Casimir bounds for a Heisenberg magnet in a field on a graph of five sites and six bonds

Site i has spin sᵢ and spin vector Sᵢ (ħ = 1). Enclose the lowest eigenvalue E₀ of
  (a) H = S₁·S₂ + S₁·S₃ + 4S₂·S₃ + S₂·S₄ + S₃·S₄ + 5S₄·S₅ − (7/2)Σᵢ Sᵢᶻ, with all spins 1/2
  (b) H = 3S₁·S₂ + 3S₁·S₃ + 3S₂·S₃ + 4S₂·S₄ + 4S₃·S₄ + S₄·S₅ − 22Σᵢ Sᵢᶻ, with spin 1/2 on site 1; 5/2 on sites 2, 3, 4 and 5

Bounds are rounded outwards (lower ones down, upper ones up). Percentages come from the rounded numbers as printed.

(a) Giving each term its own lowest eigenvalue, E₀ ≥ −37/2. Larger blocks can do better, and the addition of angular momenta solves some of them.

If the spins of two groups of sites add up to p ≥ q, the scalar product of their spin vectors is at least −q(p + 1). Two groups of sites whose spins add up to p and q have, at total spin S, a scalar product of at least [S(S+1) − p(p+1) − q(q+1)]/2. When a block's field μ equals one of its allowed values of S, S(S+1)/2 − μS is least there. Allowing single bonds to take shares of the field, write H as the sum of the left sides in
  (3/2)(−S₁ᶻ) ≥ −3/4
  S₁·S₂ − (S₁ + S₂)ᶻ ≥ (2 − 2·(3/4))/2 − 1 = −3/4
  S₁·S₃ − (S₁ + S₃)ᶻ ≥ −3/4
  (3/2)S₂·S₃ ≥ −(3/2)·(1/2)·(3/2) = −9/8
  (5/2)[S₂·S₃ − (S₂ + S₃)ᶻ] ≥ (5/2)[(2 − 2·(3/4))/2 − 1] = −15/8
  S₂·S₄ ≥ −(1/2)·(3/2) = −3/4
  S₃·S₄ ≥ −3/4
  (3/2)S₄·S₅ ≥ −9/8
  (7/2)[S₄·S₅ − (S₄ + S₅)ᶻ] ≥ (7/2)[(2 − 2·(3/4))/2 − 1] = −21/8
The shared terms add up: −3/2 − 1 − 1 = −7/2 for S₁ᶻ; −1 − 5/2 = −7/2 for S₂ᶻ, S₃ᶻ; 3/2 + 5/2 = 4 for S₂·S₃; 3/2 + 7/2 = 5 for S₄·S₅. So E₀ ≥ −21/2 = −10.5.

Allowing stars (a site with some of its neighbours), write H as the sum of the left sides in
  (1/2)(−S₁ᶻ) ≥ −1/4
  (3/2)S₂·S₃ ≥ −9/8
  (1/2)[S₂·S₃ − (S₂ + S₃)ᶻ] ≥ (1/2)[(2 − 2·(3/4))/2 − 1] = −3/8
  (1/2)S₄·S₅ ≥ −(1/2)·(1/2)·(3/2) = −3/8
  (7/2)[S₄·S₅ − (S₄ + S₅)ᶻ] ≥ −21/8
  S₂·(S₁ + S₃) − (3/2)(S₁ + S₂ + S₃)ᶻ ≥ (15/4 − 3/4 − 2)/2 − 9/4 = −7/4
  S₃·(S₁ + S₂) − (3/2)(S₁ + S₂ + S₃)ᶻ ≥ −7/4
  S₄·(S₂ + S₃ + S₅) ≥ −(1/2)·(5/2) = −5/4
Here −1/2 − 1·(3/2) − 1·(3/2) = −7/2 for S₁ᶻ, S₂ᶻ, S₃ᶻ; 3/2 + 1/2 + 1 + 1 = 4 for S₂·S₃; 1/2 + 7/2 + 1 = 5 for S₄·S₅. So E₀ ≥ −19/2 = −9.5.

Over all pairs of a group with total spin S, Σ Sᵢ·Sⱼ = [S(S+1) − Σ sᵢ(sᵢ+1)]/2. Allowing fully connected groups, write H as the sum of the left sides in
  2(−S₁ᶻ) ≥ −1
  2[S₂·S₃ − (S₂ + S₃)ᶻ] ≥ 2[(2 − 2·(3/4))/2 − 1] = −3/2
  (3/2)S₄·S₅ ≥ −9/8
  (7/2)[S₄·S₅ − (S₄ + S₅)ᶻ] ≥ −21/8
  S₁·S₂ + S₁·S₃ + S₂·S₃ − (3/2)(S₁ + S₂ + S₃)ᶻ ≥ (15/4 − 3·(3/4))/2 − 9/4 = −3/2
  S₂·S₃ + S₂·S₄ + S₃·S₄ ≥ (3/4 − 3·(3/4))/2 = −3/4
Here −2 − 1·(3/2) = −7/2 for S₁ᶻ, S₂ᶻ, S₃ᶻ; 2 + 1 + 1 = 4 for S₂·S₃; 3/2 + 7/2 = 5 for S₄·S₅. So E₀ ≥ −17/2 = −8.5.

For an upper bound, take the state with
  the singlets S₂·S₃ = S₄·S₅ = −3/4
  S₁ᶻ = 1/2
A bond between separate factors of the state gives ⟨Sᵢᶻ⟩⟨Sⱼᶻ⟩. This gives ⟨H⟩ = 4·(−3/4) + 5·(−3/4) − (7/2)·(1/2) = −17/2 = −8.5. The bounds meet, so E₀ = −17/2 = −8.5.

(b) Term by term, E₀ ≥ −693/2.

Allowing single bonds to take shares of the field, write H as the sum of the left sides in
  14(−S₁ᶻ) ≥ −7
  18(−S₅ᶻ) ≥ −45
  2S₁·S₂ ≥ −2·(1/2)·(7/2) = −7/2
  S₁·S₂ − 3(S₁ + S₂)ᶻ ≥ (12 − 3/4 − 35/4)/2 − 9 = −31/4
  (4/3)S₁·S₃ ≥ −(4/3)·(1/2)·(7/2) = −7/3
  (5/3)[S₁·S₃ − 3(S₁ + S₃)ᶻ] ≥ (5/3)[(12 − 3/4 − 35/4)/2 − 9] = −155/12
  3[S₂·S₃ − 3(S₂ + S₃)ᶻ] ≥ 3[(12 − 2·(35/4))/2 − 9] = −141/4
  2[S₂·S₄ − 2(S₂ + S₄)ᶻ] ≥ 2[(6 − 2·(35/4))/2 − 4] = −39/2
  2[S₂·S₄ − 3(S₂ + S₄)ᶻ] ≥ 2[(12 − 2·(35/4))/2 − 9] = −47/2
  4[S₃·S₄ − 2(S₃ + S₄)ᶻ] ≥ 4[(6 − 2·(35/4))/2 − 4] = −39
  S₄·S₅ − 4(S₄ + S₅)ᶻ ≥ (20 − 2·(35/4))/2 − 16 = −59/4
Here −14 − 1·3 − (5/3)·3 = −22 for S₁ᶻ; −18 − 1·4 = −22 for S₅ᶻ; 2 + 1 = 3 for S₁·S₂; −1·3 − 3·3 − 2·2 − 2·3 = −22 for S₂ᶻ; 4/3 + 5/3 = 3 for S₁·S₃; −(5/3)·3 − 3·3 − 4·2 = −22 for S₃ᶻ; 2 + 2 = 4 for S₂·S₄; −2·2 − 2·3 − 4·2 − 1·4 = −22 for S₄ᶻ. So E₀ ≥ −421/2 = −210.5.

Allowing stars, write H as the sum of the left sides in
  (20/7)(−S₁ᶻ) ≥ −10/7
  (33/2)(−S₅ᶻ) ≥ −165/4
  (61/49)[S₂·S₄ − 2(S₂ + S₄)ᶻ] ≥ (61/49)[(6 − 2·(35/4))/2 − 4] = −2379/196
  (107/49)[S₃·S₄ − 2(S₃ + S₄)ᶻ] ≥ (107/49)[(6 − 2·(35/4))/2 − 4] = −4173/196
  (8/7)[S₂·(S₁ + S₃) − (7/2)(S₁ + S₂ + S₃)ᶻ] ≥ (8/7)[(63/4 − 35/4 − 12)/2 − 49/4] = −118/7
  (13/7)[S₂·(S₁ + S₄) − (5/2)(S₁ + S₂ + S₄)ᶻ] ≥ (13/7)[(35/4 − 35/4 − 12)/2 − 25/4] = −91/4
  (13/7)[S₃·(S₁ + S₂) − (7/2)(S₁ + S₂ + S₃)ᶻ] ≥ (13/7)[(63/4 − 35/4 − 12)/2 − 49/4] = −767/28
  (8/7)[S₃·(S₁ + S₄) − (7/2)(S₁ + S₃ + S₄)ᶻ] ≥ −118/7
  (2/7)[S₄·(S₂ + S₃) − (7/2)(S₂ + S₃ + S₄)ᶻ] ≥ (2/7)[(63/4 − 35/4 − 30)/2 − 49/4] = −95/14
  (30/49)[S₄·(S₂ + S₅) − (11/2)(S₂ + S₄ + S₅)ᶻ] ≥ (30/49)[(143/4 − 35/4 − 30)/2 − 121/4] = −1905/98
  (19/49)[S₄·(S₃ + S₅) − (11/2)(S₃ + S₄ + S₅)ᶻ] ≥ (19/49)[(143/4 − 35/4 − 30)/2 − 121/4] = −2413/196
Here −20/7 − (8/7)·(7/2) − (13/7)·(5/2) − (13/7)·(7/2) − (8/7)·(7/2) = −22 for S₁ᶻ; −33/2 − (30/49)·(11/2) − (19/49)·(11/2) = −22 for S₅ᶻ; 61/49 + 13/7 + 2/7 + 30/49 = 4 for S₂·S₄; −(61/49)·2 − (8/7)·(7/2) − (13/7)·(5/2) − (13/7)·(7/2) − (2/7)·(7/2) − (30/49)·(11/2) = −22 for S₂ᶻ; −(61/49)·2 − (107/49)·2 − (13/7)·(5/2) − (8/7)·(7/2) − (2/7)·(7/2) − (30/49)·(11/2) − (19/49)·(11/2) = −22 for S₄ᶻ; 107/49 + 8/7 + 2/7 + 19/49 = 4 for S₃·S₄; −(107/49)·2 − (8/7)·(7/2) − (13/7)·(7/2) − (8/7)·(7/2) − (2/7)·(7/2) − (19/49)·(11/2) = −22 for S₃ᶻ; 8/7 + 13/7 = 3 for S₁·S₂, S₂·S₃; 13/7 + 8/7 = 3 for S₁·S₃; 30/49 + 19/49 = 1 for S₄·S₅. So E₀ ≥ −397/2 = −198.5.

Allowing fully connected groups, write H as the sum of the left sides in
  (21/2)(−S₁ᶻ) ≥ −21/4
  (33/2)(−S₅ᶻ) ≥ −165/4
  (35/24)[S₁·S₂ − 3(S₁ + S₂)ᶻ] ≥ (35/24)[(12 − 3/4 − 35/4)/2 − 9] = −1085/96
  (11/8)[S₁·S₃ − 3(S₁ + S₃)ᶻ] ≥ (11/8)[(12 − 3/4 − 35/4)/2 − 9] = −341/32
  (13/12)S₁·(S₂ + S₃) ≥ −(13/12)·(1/2)·6 = −13/4
  (11/24)[S₂·(S₁ + S₄) − (5/2)(S₁ + S₂ + S₄)ᶻ] ≥ (11/24)[(35/4 − 35/4 − 12)/2 − 25/4] = −539/96
  (1/24)[S₃·(S₁ + S₄) − (5/2)(S₁ + S₃ + S₄)ᶻ] ≥ (1/24)[(35/4 − 35/4 − 12)/2 − 25/4] = −49/96
  (1/2)[S₃·(S₁ + S₄) − (7/2)(S₁ + S₃ + S₄)ᶻ] ≥ (1/2)[(63/4 − 35/4 − 12)/2 − 49/4] = −59/8
  (13/24)[S₄·(S₂ + S₅) − (11/2)(S₂ + S₄ + S₅)ᶻ] ≥ (13/24)[(143/4 − 35/4 − 30)/2 − 121/4] = −1651/96
  (11/24)[S₄·(S₃ + S₅) − (11/2)(S₃ + S₄ + S₅)ᶻ] ≥ (11/24)[(143/4 − 35/4 − 30)/2 − 121/4] = −1397/96
  3[S₂·S₃ + S₂·S₄ + S₃·S₄ − (9/2)(S₂ + S₃ + S₄)ᶻ] ≥ 3[(99/4 − 3·(35/4))/2 − 81/4] = −63
Here −21/2 − (35/24)·3 − (11/8)·3 − (11/24)·(5/2) − (1/24)·(5/2) − (1/2)·(7/2) = −22 for S₁ᶻ; −33/2 − (13/24)·(11/2) − (11/24)·(11/2) = −22 for S₅ᶻ; 35/24 + 13/12 + 11/24 = 3 for S₁·S₂; −(35/24)·3 − (11/24)·(5/2) − (13/24)·(11/2) − 3·(9/2) = −22 for S₂ᶻ; 11/8 + 13/12 + 1/24 + 1/2 = 3 for S₁·S₃; −(11/8)·3 − (1/24)·(5/2) − (1/2)·(7/2) − (11/24)·(11/2) − 3·(9/2) = −22 for S₃ᶻ; 11/24 + 13/24 + 3 = 4 for S₂·S₄; −(11/24)·(5/2) − (1/24)·(5/2) − (1/2)·(7/2) − (13/24)·(11/2) − (11/24)·(11/2) − 3·(9/2) = −22 for S₄ᶻ; 1/24 + 1/2 + 11/24 + 3 = 4 for S₃·S₄; 13/24 + 11/24 = 1 for S₄·S₅. So E₀ ≥ −4319/24 ≥ −179.9584.

Allowing bipartite blocks (two groups with every bond between them), write H as the sum of the left sides in
  10(−S₁ᶻ) ≥ −5
  (37/2)(−S₅ᶻ) ≥ −185/4
  (7/6)[S₁·S₂ − 3(S₁ + S₂)ᶻ] ≥ (7/6)[(12 − 3/4 − 35/4)/2 − 9] = −217/24
  (7/6)[S₁·S₃ − 3(S₁ + S₃)ᶻ] ≥ −217/24
  (1/2)[S₄·S₅ − 3(S₄ + S₅)ᶻ] ≥ (1/2)[(12 − 2·(35/4))/2 − 9] = −47/8
  (1/2)[S₄·S₅ − 4(S₄ + S₅)ᶻ] ≥ (1/2)[(20 − 2·(35/4))/2 − 16] = −59/8
  (5/6)S₁·(S₂ + S₃) ≥ −(5/6)·(1/2)·6 = −5/2
  3[S₂·S₃ + S₂·S₄ + S₃·S₄ − (9/2)(S₂ + S₃ + S₄)ᶻ] ≥ −63
  (S₁ + S₄)·(S₂ + S₃) − 5(S₁ + S₂ + S₃ + S₄)ᶻ ≥ (30 − 12 − 30)/2 − 25 = −31
Here −10 − (7/6)·3 − (7/6)·3 − 1·5 = −22 for S₁ᶻ; −37/2 − (1/2)·3 − (1/2)·4 = −22 for S₅ᶻ; 7/6 + 5/6 + 1 = 3 for S₁·S₂, S₁·S₃; −(7/6)·3 − 3·(9/2) − 1·5 = −22 for S₂ᶻ, S₃ᶻ; 1/2 + 1/2 = 1 for S₄·S₅; −(1/2)·3 − (1/2)·4 − 3·(9/2) − 1·5 = −22 for S₄ᶻ; 3 + 1 = 4 for S₂·S₄, S₃·S₄. So E₀ ≥ −2149/12 ≥ −179.0834.

For an upper bound, take the state with
  S₄ and S₂ + S₃ (spin 5) coupled to spin 9/2 up, with scalar product −7 and ⟨S₂ᶻ⟩ = ⟨S₃ᶻ⟩ = 23/11, ⟨S₄ᶻ⟩ = 7/22
  S₁ᶻ = 1/2, S₅ᶻ = 5/2
In a group of sites at its largest spin p, Sᵢ acts as sᵢ/p times the group's spin, and an inner bond gives sᵢsⱼ. The moments follow from a rule: if spins p and q are coupled to total spin S with Sᶻ = S, the first has the mean z component [S(S+1) + p(p+1) − q(q+1)]/(2S + 2). This gives ⟨H⟩ = 3·(1/2)·(23/11) + 3·(1/2)·(23/11) + 3·(25/4) + 4·(−7/2) + 4·(−7/2) + (7/22)·(5/2) − 22·(15/2) = −1839/11 ≤ −167.1818.

Hence −179.0834 ≤ E₀ ≤ −167.1818, a gap of 7.1% of the trial energy's depth below the spectrum's mean (at 0). Numerically (uncertified) E₀ ≈ −168.9720, so the lower bound has 85% of the slack.